Sums of squares for a spin-½ chain with XXZ, ZXX, XX, XZ and ZX terms

Each site n ∈ ℤ has a spin ½, with Pauli matrices Xₙ, Yₙ, Zₙ, and

H = Σₙ [XₙXₙ₊₁Zₙ₊₂ + ZₙXₙ₊₁Xₙ₊₂ + 1.5 XₙXₙ₊₁ − XₙZₙ₊₁ − ZₙXₙ₊₁].

Bound the ground-state energy per site, e, by writing H as a constant plus squares.

Bounds are rounded outwards (lower ones down, upper ones up). Gaps come from the printed numbers.

Term by term, e ≥ −5.5. Anticommuting terms do better, with a term shared among its translates where that helps: (0.5X₁X₂Z₃ − X₁Z₂ + 0.5X₂X₃Z₄)² = 1.5 and (Z₁X₂X₃ + 1.5X₁X₂ − Z₂X₃)² = 4.25, so e ≥ −√1.5 − √4.25 ≥ −3.287.

A square A†A has a nonnegative mean, and a Pauli string's lies in [−1, 1]. Write ≃ for equality once summed over translates.
A = 5 + X₃ + X₂X₃ − 2X₂Z₃ + 2X₃X₄ − 2X₃Z₄ + 2X₁X₂Z₃ + 2X₂X₃Z₄ has A†A = 47 − 8X₁ − 6X₂ + 10X₃ + 4X₄ + 10X₂X₃ − 20X₂Z₃ + 20X₃X₄ − 20X₃Z₄ + 4X₂X₄ + 20X₁X₂Z₃ + 20X₂X₃Z₄ ≃ 47 + 30X₁X₂ − 40X₁Z₂ + 4X₁X₃ + 40X₁X₂Z₃.
B = 5 + X₂ + 2X₁X₂ − 2Z₁X₂ + X₂X₃ − 2Z₂X₃ + 2Z₁X₂X₃ + 2Z₂X₃X₄ has B†B = 47 + 4X₁ + 10X₂ − 6X₃ − 8X₄ + 20X₁X₂ − 20Z₁X₂ + 10X₂X₃ − 20Z₂X₃ + 4X₁X₃ + 20Z₁X₂X₃ + 20Z₂X₃X₄ ≃ 47 + 30X₁X₂ − 40Z₁X₂ + 4X₁X₃ + 40Z₁X₂X₃.
The summand of H is then ≃ 0.025 A†A + 0.025 B†B − 2.35 − 0.2 X₁X₃, so e ≥ −2.35 − 0.2 = −2.55.

Matrix-product states of bond dimension χ give e ≤ −2.3108 (χ = 2 to 32). From its unrounded means, the best has ⟨A†A⟩ = 3.856 and ⟨B†B⟩ = 3.856. With their weights these contribute 0.096 + 0.096 = 0.192 to its excess of about 0.239 over −2.55, and the leftover strings the rest. The best product state found has −2.2843, which puts the correlation energy at about 0.0265. Gaps to −2.3108 below are fractions of that.

A semidefinite program finds the best squares built from all strings, of limited length, in a window of sites, with leftover terms of H bounded by their size:

most factors | most sites spanned | window | strings | e ≥ | gap | time
1 | 1 | 4 | 13 | −4.50001 | 83× | 0.01 s
1 | 1 | 12 | 37 | −4.50001 | 83× | 0.02 s
2 | 2 | 4 | 40 | −2.464 | 578% | 0.02 s
2 | 2 | 10 | 112 | −2.418 | 405% | 0.3 s
2 | 3 | 6 | 100 | −2.3161 | 20% | 0.3 s
3 | 3 | 4 | 112 | −2.351 | 152% | 0.2 s
3 | 3 | 6 | 208 | −2.3138 | 11% | 3 s
2 | 3 | 10 | 184 | −2.3139 | 12% | 3 s

So −2.3138 ≤ e ≤ −2.3108. The lower bound comes from the row (3, 3, 6), by a separate certificate that is not printed. The row (2, 3, 6) falls from −2.3161 to −2.325 when the squares may not use Xₙ anywhere, −2.323 without Zₙ, −2.323 without XₙXₙ₊₁, −2.3203 without Yₙ, −2.3194 without the identity, −2.3184 without ZₙXₙ₊₂, −2.3184 without XₙZₙ₊₂ and −2.3179 without XₙXₙ₊₂. Other strings, which it uses no more than these, were not tested.

uncertified mean | best row's optimum | trial state
XₙXₙ₊₁Zₙ₊₂ | −0.273 | −0.270
ZₙXₙ₊₁Xₙ₊₂ | −0.273 | −0.270
XₙXₙ₊₁ | −0.756 | −0.758
XₙZₙ₊₁ | 0.317 | 0.317
ZₙXₙ₊₁ | 0.317 | 0.317
XₙXₙ₊₂ | 0.764 | 0.768